Two-mode Rabi model: can a converged truncation be trusted?

A doublet (σz = ±1, σ₊ = σ₋† = |↑⟩⟨↓|) couples to untruncated oscillators a and b. In units of a's quantum,
H = a†a + b†b + 6σz + 0.96(ab + a†b†)(σ₊ + σ₋).
Among the states that H connects to |2,0,↓⟩ (two quanta in a, none in b), the lowest level seems to settle when a few are kept. Is that plateau the sector's ground energy?

Bounds are rounded outwards (lower ones down, upper ones up). Gaps and percentages come from the printed numbers, and the percentage for the plateau is rounded up.

abσ₊ annihilates |2,0,↓⟩, and a†b†σ₊ and a†b†σ₋ alternately generate |2,0,↓⟩, |3,1,↑⟩, |4,2,↓⟩, |5,3,↑⟩, |6,4,↓⟩, …. In this chain d(n) = ⟨n|H|n⟩ and β(n) = ⟨n−1|H|n⟩², counting sites from 0.
|2j+2,2j,↓⟩: d(2j) = (2j+2) + 2j − 6 = 4j − 4, β(2j) = 0.9216(2j+2)(2j).
|2j+3,2j+1,↑⟩: d(2j+1) = (2j+3) + (2j+1) + 6 = 4j + 10, β(2j+1) = 0.9216(2j+3)(2j+1).
Thus d = −4, 10, 0, 14, 4, 18, 8, 22, … and β = 0, 2.7648, 7.3728, 13.824, 22.1184, 32.256, 44.2368, 58.0608, ….

Cut after sites 1, 2, 3, 4, 6 and 8, the chain gives the upper bounds −4.194775, −4.221623, −4.228425, −4.229961, −4.230495 and −4.230537.

Further along, a flat wave of alternating sign has about this energy:
n | (d(n) + d(n+1))/2 | β(n+1) | β(n+2) | mean d minus both √β
2 | 7 | 13.824 | 22.1184 | −1.42
4 | 11 | 32.256 | 44.2368 | −1.33
10 | 23 | 131.7888 | 154.8288 | −0.923
20 | 43 | 445.1328 | 486.6048 | −0.157
40 | 83 | 1624.7808 | 1703.1168 | 1.42
100 | 203 | 9587.4048 | 9776.3328 | 6.21
200 | 403 | 37604.0448 | 37977.2928 | 14.2
400 | 803 | 148933.3248 | 149675.2128 | 30.2

For any weight q > 0, a link can lower the energy by at most qψ(n)² + (β/q)ψ(n−1)², by a completed square. So H ≥ diag R, with R(n) = d(n) − q(n) − β(n+1)/q(n+1) and q(0) = 0. The weights q(2j) = 0.9(2j+2) and q(2j+1) = 0.96(2j+3) give, for n ≥ 1,
R(2j) = 4j − 4 − 0.9(2j+2) − 0.96(2j+1) = 0.28j − 6.76,
R(2j+1) = 4j + 10 − 0.96(2j+3) − 1.024(2j+2) = 0.032j + 5.072.
So the lowest energy is E ≥ R(2) = −6.48.

Now keep up to 19 sites exact. Positive Schur pivots on those sites prove each lower bound. With S = d(0) − E ≈ 0.231:
last site kept | lower (pivots) | upper (chain cut there) | gap/S | time
2 | −6.20 (tail) | −4.22 | 8.6 | 2 ms
4 | −5.92 (tail) | −4.22 | 7.4 | 3 ms
7 | −5.64 (tail) | −4.23 | 6.1 | 3 ms
10 | −5.08 (tail) | −4.23 | 3.7 | 3 ms
14 | −4.52 (tail) | −4.23 | 1.3 | 4 ms
18 | −4.2305421536 | −4.2305421530 | 2.6e-9 | 4 ms
(tail): set by the least R further out.

So the plateau is the lowest level, to within 0.003% of S. The last trial state peaks on site 0, |2,0,↓⟩, with ⟨a†a⟩ ≈ 2.05, ⟨b†b⟩ ≈ 0.0484 and ⟨σz⟩ ≈ −0.961 (uncertified). The first bound is short by 974% of S.